Bounds without integrals for a linear rotor in an axial field

(a) A linear rotor has H = L² + V with V = cos²θ + 2 cos³θ, in units of its rotational constant. E₀ is its lowest energy with L_z = 2. Enclose E₀ between the extremes of local energies.
(b) As in (a), with V = 2 cos²θ + 2 cos³θ.
(c) As in (a), with V = 16 cos²θ + 2 cos³θ.

Bounds are rounded outwards (lower ones down, upper ones up). Gaps and percentages come from the rounded numbers as printed.

(a) Writing ψ = f(θ) sin²θ e^(2iϕ) turns H into −∇² + V on f, where ∇²f = f″ + 5f′ cot θ, with weight sin⁵θ, and V gains the constant 6. With c = cos θ ∈ [−1, 1] and the constant 6 included, V = 2c³ + c² + 6.

The positive function φ = exp(−∫W dθ) has the local energy U = Hφ/φ = V + div W − W², where div W = W′ + 5W cot θ. Barta's inequality gives E₀ ≥ inf U. If φ has finite energy, its energy is an average of U, so E₀ ≤ sup U too.

With W = ac² sin θ, U = a²c⁶ − a²c⁴ + (8a + 2)c³ + c² − 2ac + 6, and inf U is largest near a = −0.162. For W = −(c²/5) sin θ,
  div W = 2c/5 − 8c³/5 and W² = c⁴/25 − c⁶/25
  U = c⁶/25 − c⁴/25 + 2c³/5 + c² + 2c/5 + 6
  U − 89/15 = c⁶/25 − c⁴/25 + 2c³/5 + c² + 2c/5 + 1/15 = (3/5)(c + 1/3)² + c²(c + 1)[(c + 1)[(1/25)(c − 1)² + 1/25] + 8/25] ≥ 0
so E₀ ≥ 89/15 > 5.93.

The same form can make sup U small instead. For W = −(c²/3) sin θ,
  div W = 2c/3 − 8c³/3 and W² = c⁴/9 − c⁶/9
  U = c⁶/9 − c⁴/9 − 2c³/3 + c² + 2c/3 + 6
  7 − U = −c⁶/9 + c⁴/9 + 2c³/3 − c² − 2c/3 + 1 = (c + 1)(1 − c)[(1 − c)[(1 − c)[(1/9)(c + 1)² + 2/9] + 2/9] + 4/9] ≥ 0
so E₀ ≤ 7. Here φ is smooth and bounded.

So 5.93 ≤ E₀ ≤ 7.00, a gap of 15% of the height above the bottom of the well (7.13). Numerically (uncertified) E₀ ≈ 6.130. On the same scale the lower bound misses it by 2.8%, and the upper by 12%.

(b) With c = cos θ ∈ [−1, 1] and the constant 6 included, V = 2c³ + 2c² + 6.

With W = (bc² + ac) sin θ, U = b²c⁶ + 2abc⁵ + (a² − b²)c⁴ + (−2ab + 8b + 2)c³ + (−a² + 7a + 2)c² − 2bc + 6 − a, and inf U is largest near a = −0.162 and b = −0.182. For W = (−c²/4 − c/6) sin θ,
  div W = −2c³ − 7c²/6 + c/2 + 1/6 and W² = −c⁶/16 − c⁵/12 + 5c⁴/144 + c³/12 + c²/36
  U = c⁶/16 + c⁵/12 − 5c⁴/144 − c³/12 + 29c²/36 + c/2 + 37/6
  U − 73/12 = (3/4)(c + 1/3)² + c²(c − 1/2)²[(1/16)(c + 7/6)² + 1/96] + c²(73/2304 − 7c/288) ≥ 0
so E₀ ≥ 73/12 > 6.08.

The same form can make sup U small instead. For W = (−c²/4 − 3c/8) sin θ,
  div W = −2c³ − 21c²/8 + c/2 + 3/8 and W² = −c⁶/16 − 3c⁵/16 − 5c⁴/64 + 3c³/16 + 9c²/64
  U = c⁶/16 + 3c⁵/16 + 5c⁴/64 − 3c³/16 − 49c²/64 + c/2 + 51/8
  259/40 − U = (5/8)(c − 2/5)² + (1/16)c²(c + 1)(1 − c)(c + 3/2)² ≥ 0
so E₀ ≤ 259/40 < 6.48. Here φ is smooth and bounded.

So 6.08 ≤ E₀ ≤ 6.48, a gap of 6.4% of the height above the bottom of the well. Numerically (uncertified) E₀ ≈ 6.268. On the same scale the lower bound misses it by 3.0%, and the upper by 3.4%.

(c) With c = cos θ ∈ [−1, 1] and the constant 6 included, V = 2c³ + 16c² + 6.

With W = ac sin θ, U = a²c⁴ + 2c³ + (−a² + 7a + 16)c² + 6 − a, and inf U is largest near a = −1.79. For W = −(9c/5) sin θ,
  div W = 9/5 − 63c²/5 and W² = 81c²/25 − 81c⁴/25
  U = 81c⁴/25 + 2c³ + 4c²/25 + 39/5
  U − 233/30 = 81c⁴/25 + 2c³ + 4c²/25 + 1/30 = (c + 2/5)²[(81/25)(c − 37/405)² + 4463/50625] + (8c/3125 + 1397/93750) ≥ 0
so E₀ ≥ 233/30 > 7.76.

The same form can make sup U small instead. For W = −(8c/3) sin θ,
  div W = 8/3 − 56c²/3 and W² = 64c²/9 − 64c⁴/9
  U = 64c⁴/9 + 2c³ − 88c²/9 + 26/3
  26/3 − U = −64c⁴/9 − 2c³ + 88c²/9 = c²(1 − c)(64c/9 + 82/9) + 2c²/3 ≥ 0
so E₀ ≤ 26/3 < 8.67. Here φ is smooth and bounded.

So 7.76 ≤ E₀ ≤ 8.67, a gap of 12% of the height above the bottom of the well. Numerically (uncertified) E₀ ≈ 7.900. On the same scale the lower bound misses it by 1.8%, and the upper by 9.7%.